A lower bound worked in full for HBeNH with N–H2 at 2 Å, (5e, 4o)

The model geometry is linear, with these bond lengths in Å: Be–N 1.49; Be–H1 1.33; N–H2 1.01. From there N–H2 is set to 2 Å, the pieces moving rigidly. H is the Coulomb Hamiltonian of 5 electrons in the 4 natural orbitals of a ²B₁ CASSCF/cc-pVDZ solution, with 4 inner orbitals (4 a₁) kept full.

Orbitals (C2v labels; main atomic weights):
1 (b₂): N 2pπ
2 (a₁): σ(N–H2); N 2p 50%, H2 1s 44%
3 (b₁): N 2pπ
4 (a₁): σ*(N–H2); H2 1s 55%, N 2p 38%

With E_pq = Σ_σ a†_pσ a_qσ, and leaving out the constant energy of the nuclei and inner orbitals, H = Σ h_pq E_pq + ½ Σ (pq|rs)(E_pq E_rs − δ_qr E_ps). The integrals below, rounded to whole millihartrees (mEh), define this finite model, whose lower bounds say nothing about the continuum. Those not related to them by permutation symmetry are zero.
h₁₁ = −2346, h₂₂ = −2133, h₃₃ = −2419, h₄₄ = −1948, h₂₄ = 539
(11|11) = 590, (22|22) = 476, (33|33) = 640, (44|44) = 506, (11|22) = 410, (11|33) = 555, (11|44) = 403, (22|33) = 426, (22|44) = 482, (33|44) = 420
(12|12) = 19, (13|13) = 29, (14|14) = 18, (23|23) = 20, (24|24) = 197, (34|34) = 21
(11|24) = −168, (12|14) = −18, (22|24) = −31, (23|34) = −20, (24|33) = −179, (24|44) = −7

Enclose its lowest doublet energy E by a trial state and a certificate short enough to check.

Energy bounds are rounded outwards (lower ones down, upper ones up), and floors on eigenvalues and the certificate's constant are rounded down. Gaps come from the printed energies.

The determinant Φ with occupations |2210⟩ has E₀ = 2h₁₁ + 2h₂₂ + h₃₃ + (11|11) + (22|22) + 4(11|22) + 2(11|33) + 2(22|33) − 2(12|12) − (13|13) − (23|23) = −6796. These orthogonal functions have its spin:
E₄₂²Φ/2, with coupling to Φ (24|24) = 197, lies −2h₂₂ + 2h₄₄ − (22|22) + (44|44) − 4(11|22) + 4(11|44) − 2(22|33) + 2(33|44) + 2(12|12) − 2(14|14) + (23|23) − (34|34) = 361 above it
E₃₂E₄₃Φ, with squared norm 2 and coupling to Φ −h₂₄ − 2(11|24) + (12|14) − (22|24) + 2(23|34) − (24|33) = −51
On Φ and these, H − E₀ has the lower triangle [0; 197, 361; −51, −15, 206]. The coefficients 1, −0.43, 0.11 give E ≤ −6796 − 109.9795/1.2091 ≤ −6886.95. Full CI, which is numerically exact, gives E ≤ −6892.202, so the correlation energy E₀ − E is 96.202 mEh.

On 5 electrons, H is a sum over pairs of K = (h + h′)/4 + v, where h and h′ act on the pair's two electrons and v is their repulsion. A doublet has on average 4 singlet and 6 triplet pairs. Each costs at least K's lowest eigenvalue for its spin (the D condition). The normalized pair 11 has 2×(−2346)/4 + 590 = −583.0, and 12 has (−2346 − 2133)/4 + 410 ± 19. Here are K's blocks, as rounded lower triangles, each with a floor on its eigenvalues that was proved by exact elimination.
Singlet 11, 22, 24, 33, 44: [−583.0; 19.0, −590.5; −25.5, 146.7, −341.3; 29.0, 20.0, −28.3, −569.5; 18.0, 197.0, 180.7, 21.0, −468.0] ≥ −736.5
Singlet 12, 14: [−690.8; −51.3, −652.5] ≥ −726.5
Singlet 13: at least −607.3
Singlet 23, 34: [−692.0; −64.3, −650.8] ≥ −739.0
Triplet 12, 14: [−728.8; −15.3, −688.5] ≥ −734.0
Triplet 13: at least −665.3
Triplet 23, 34: [−732.0; 24.3, −692.8] ≥ −743.7
Triplet 24: at least −735.3
So E ≥ −4×739.0 − 6×743.7 = −7418.2, a gap of 547% of the correlation energy.

Holes give the Q condition. The full shell has the Fock elements F₁₁ = −2346 + 590 + 2×410 − 19 + 2×555 − 29 + 2×403 − 18 = 914, F₂₂ = −2133 + 476 + 2×410 − 19 + 2×426 − 20 + 2×482 − 197 = 743, F₃₃ = −2419 + 640 + 2×555 − 29 + 2×426 − 20 + 2×420 − 21 = 953, F₄₄ = −1948 + 506 + 2×403 − 18 + 2×482 − 197 + 2×420 − 21 = 932 and F₂₄ = −155, and the energy tr(h + F) = −5304. Its 3 holes have −F for h and the same repulsion, and form 1.5 singlet and 1.5 triplet pairs.
Singlet 11, 22, 24, 33, 44: [−324.0; 19.0, −267.0; −25.5, 65.8, −158.5; 29.0, 20.0, −28.3, −313.0; 18.0, 197.0, 99.7, 21.0, −426.0] ≥ −565.2
Singlet 12, 14: [−399.5; −108.5, −502.0] ≥ −570.8
Singlet 13: −349.5
Singlet 23, 34: [−402.0; −121.5, −501.5] ≥ −583.1
Triplet 12, 14: [−437.5; −72.5, −538.0] ≥ −576.0
Triplet 13: −407.5
Triplet 23, 34: [−442.0; 81.5, −543.5] ≥ −588.8
Triplet 24: −552.5
So E ≥ −5304 − 1.5×583.1 − 1.5×588.8 ≥ −7061.9, a gap of 176%.

Subtracting squares first does better. Let γ_pq = ⟨E_pq⟩ and Γ_pq,rs = Σ_στ ⟨a†_pσ a†_qτ a_sτ a_rσ⟩ = Γ_qp,sr = Γ_rs,pq in a real state, so that ⟨H⟩ = Σ h_pq γ_pq + ½ Σ (pr|qs) Γ_pq,rs. ‖B‖² is ⟨B†B⟩ summed over any spin components, P†_pq = a†_p↑a†_q↓ + a†_q↑a†_p↓ (one term if p = q), and σ_pq = a†_p σ a_q with Pauli's matrices.
s₁ = ‖P†₂₂ + 0.8P†₂₄ + 0.47P†₄₄‖² = 2.5009 − 1.64γ₂₂ − 0.8609γ₄₄ − 2.352γ₂₄ + 0.5Γ₂₂,₂₂ + 0.64Γ₂₄,₂₄ + 0.64Γ₂₄,₄₂ + 0.11045Γ₄₄,₄₄ + 1.6Γ₂₂,₂₄ + 0.47Γ₂₂,₄₄ + 0.752Γ₂₄,₄₄
s₂ = ‖P†₂₄ − 0.67P†₂₂ − 0.27P†₄₄‖² = 2.5218 − 1.4489γ₂₂ − 1.0729γ₄₄ + 1.88γ₂₄ + 0.22445Γ₂₂,₂₂ + Γ₂₄,₂₄ + Γ₂₄,₄₂ + 0.03645Γ₄₄,₄₄ − 1.34Γ₂₂,₂₄ + 0.1809Γ₂₂,₄₄ − 0.54Γ₂₄,₄₄
s₃ = ‖σ₂₂ + 0.21σ₂₄ − 0.15σ₄₂‖² = 3.0675γ₂₂ + 0.1323γ₄₄ + 1.26γ₂₄ − 3Γ₂₂,₂₂ − 0.1332Γ₂₄,₂₄ − 0.0666Γ₂₄,₄₂ − 0.36Γ₂₂,₂₄ + 0.189Γ₂₂,₄₄
s₄ = ‖E₁₄ − 0.85E₁₂ − 0.61E₂₁‖² = 0.3721γ₁₁ + 0.7225γ₂₂ + γ₄₄ − 1.7γ₂₄ + 1.0946Γ₁₂,₂₁ + Γ₁₄,₄₁ + 1.037Γ₁₁,₂₂ − 1.22Γ₁₁,₂₄ − 1.7Γ₁₂,₄₁
s₅ = ‖P†₂₂ + 0.59P†₃₃ + 0.54P†₄₄‖² = 1.6397 − γ₂₂ − 0.3481γ₃₃ − 0.2916γ₄₄ + 0.5Γ₂₂,₂₂ + 0.17405Γ₃₃,₃₃ + 0.1458Γ₄₄,₄₄ + 0.59Γ₂₂,₃₃ + 0.54Γ₂₂,₄₄ + 0.3186Γ₃₃,₄₄
s₆ = ‖P†₃₃ − 0.55P†₂₂ − 0.08P†₄₄‖² = 1.3089 − 0.3025γ₂₂ − γ₃₃ − 0.0064γ₄₄ + 0.15125Γ₂₂,₂₂ + 0.5Γ₃₃,₃₃ + 0.0032Γ₄₄,₄₄ − 0.55Γ₂₂,₃₃ + 0.044Γ₂₂,₄₄ − 0.08Γ₃₃,₄₄
s₇ = ‖P†₁₃‖² = 2 − γ₁₁ − γ₃₃ + Γ₁₃,₁₃ + Γ₁₃,₃₁
s₈ = ‖P†₁₂ − P†₁₄‖² = 4 − 2γ₁₁ − γ₂₂ − γ₄₄ + 2γ₂₄ + Γ₁₂,₁₂ + Γ₁₂,₂₁ + Γ₁₄,₁₄ + Γ₁₄,₄₁ − 2Γ₁₂,₁₄ − 2Γ₁₂,₄₁
s₉ = ‖P†₁₁ − 0.14P†₂₄‖² = 1.0392 − γ₁₁ − 0.0196γ₂₂ − 0.0196γ₄₄ + 0.5Γ₁₁,₁₁ + 0.0196Γ₂₄,₂₄ + 0.0196Γ₂₄,₄₂ − 0.28Γ₁₁,₂₄
s₁₀ = ‖P†₂₃ − 0.93P†₃₄‖² = 3.7298 − γ₂₂ − 1.8649γ₃₃ − 0.8649γ₄₄ + 1.86γ₂₄ + Γ₂₃,₂₃ + Γ₂₃,₃₂ + 0.8649Γ₃₄,₃₄ + 0.8649Γ₃₄,₄₃ − 1.86Γ₂₃,₃₄ − 1.86Γ₂₃,₄₃

In ⟨H⟩ − 137s₁ − 39s₂ − 14s₃ − 11s₄ − 78s₅ − 48s₆ − 30.6s₇ − 8s₈ − 43.7s₉ − 21.6s₁₀, these coefficients change:
constant: −2.5009×137 − 2.5218×39 − 1.6397×78 − 1.3089×48 − 2×30.6 − 4×8 − 1.0392×43.7 − 3.7298×21.6 ≥ −850.88
γ₁₁: −2346 − 0.3721×11 + 30.6 + 2×8 + 43.7 ≈ −2259.79
γ₂₂: −2133 + 1.64×137 + 1.4489×39 − 3.0675×14 − 0.7225×11 + 78 + 0.3025×48 + 8 + 0.0196×43.7 + 21.6 ≈ −1779.73
γ₃₃: −2419 + 0.3481×78 + 48 + 30.6 + 1.8649×21.6 ≈ −2272.97
γ₄₄: −1948 + 0.8609×137 + 1.0729×39 − 0.1323×14 − 11 + 0.2916×78 + 0.0064×48 + 8 + 0.0196×43.7 + 0.8649×21.6 ≈ −1750.48
γ₂₄: 1078 + 2.352×137 − 1.88×39 − 1.26×14 + 1.7×11 − 2×8 − 1.86×21.6 ≈ 1271.79
Γ₁₁,₁₁: 295 − 0.5×43.7 = 273.15
Γ₁₂,₁₂: 410 − 8 = 402
Γ₁₂,₂₁: 19 − 1.0946×11 − 8 ≈ −1.04
Γ₁₃,₁₃: 555 − 30.6 = 524.4
Γ₁₃,₃₁: 29 − 30.6 = −1.6
Γ₁₄,₁₄: 403 − 8 = 395
Γ₁₄,₄₁: 18 − 11 − 8 = −1
Γ₂₂,₂₂: 238 − 0.5×137 − 0.22445×39 + 3×14 − 0.5×78 − 0.15125×48 ≈ 156.49
Γ₂₃,₂₃: 426 − 21.6 = 404.4
Γ₂₃,₃₂: 20 − 21.6 = −1.6
Γ₂₄,₂₄: 482 − 0.64×137 − 39 + 0.1332×14 − 0.0196×43.7 ≈ 356.33
Γ₂₄,₄₂: 197 − 0.64×137 − 39 + 0.0666×14 − 0.0196×43.7 ≈ 70.4
Γ₃₃,₃₃: 320 − 0.17405×78 − 0.5×48 ≈ 282.42
Γ₃₄,₃₄: 420 − 0.8649×21.6 ≈ 401.32
Γ₃₄,₄₃: 21 − 0.8649×21.6 ≈ 2.32
Γ₄₄,₄₄: 253 − 0.11045×137 − 0.03645×39 − 0.1458×78 − 0.0032×48 ≈ 224.92
Γ₁₁,₂₂: 19 − 1.037×11 ≈ 7.59
Γ₁₁,₂₄: −36 + 1.22×11 + 0.28×43.7 ≈ −10.34
Γ₁₂,₁₄: −336 + 2×8 = −320
Γ₁₂,₄₁: −36 + 1.7×11 + 2×8 = −1.3
Γ₂₂,₂₄: −62 − 1.6×137 + 1.34×39 + 0.36×14 = −223.9
Γ₂₂,₃₃: 20 − 0.59×78 + 0.55×48 = 0.38
Γ₂₂,₄₄: 197 − 0.47×137 − 0.1809×39 − 0.189×14 − 0.54×78 − 0.044×48 ≈ 78.68
Γ₂₃,₃₄: −40 + 1.86×21.6 ≈ 0.18
Γ₂₃,₄₃: −358 + 1.86×21.6 ≈ −317.82
Γ₂₄,₄₄: −14 − 0.752×137 + 0.54×39 ≈ −95.96
Γ₃₃,₄₄: 21 − 0.3186×78 + 0.08×48 ≈ −0.01
Sharing each, unrounded, among its equal moments gives new integrals, and a new K.
Singlet 11, 22, 24, 33, 44: [−583.60; 7.59, −576.89; −7.31, 66.50, −455.83; 29.00, 0.38, −28.28, −571.63; 18.00, 78.68, 156.97, −0.01, −425.40] ≥ −610.44
Singlet 12, 14: [−608.92; −1.68, −608.57] ≥ −610.44
Singlet 13: at least −610.39
Singlet 23, 34: [−610.37; 0.15, −602.22] ≥ −610.38
Triplet 12, 14: [−606.84; −0.38, −606.57] ≥ −607.11
Triplet 13: at least −607.19
Triplet 23, 34: [−607.17; 0.03, −606.86] ≥ −607.18
Triplet 24: at least −596.62
So E ≥ −850.88 − 4×610.44 − 6×607.19 = −6935.78, a gap of 45%, and with the short trial state −6935.78 ≤ E ≤ −6886.95.

What each square buys, with the weights optimized afresh each time:
square | E ≥ with those up to it | E ≥ with all but it
s₁ | −7217 | −7306
s₂ | −7102 | −7000.0
s₃ | −7066.3 | −7044.0
s₄ | −7057.6 | −6976.2
s₅ | −7041.7 | −6996.7
s₆ | −7017.9 | −6989.4
s₇ | −6999.4 | −6963.5
s₈ | −6984.3 | −6949.9
s₉ | −6979.7 | −6979.7
s₁₀ | −6932.0 | −6979.7

A semidefinite program over all squares of aa, a†a† and a†a (DQG) certifies −6897.08 (a gap of 5.1%, in 0.06 s). Adding T1 and T2′, the sums of two squares of cubic operators whose three-electron terms cancel, gives −6892.236 (a gap of 0.035%, in 0.1 s).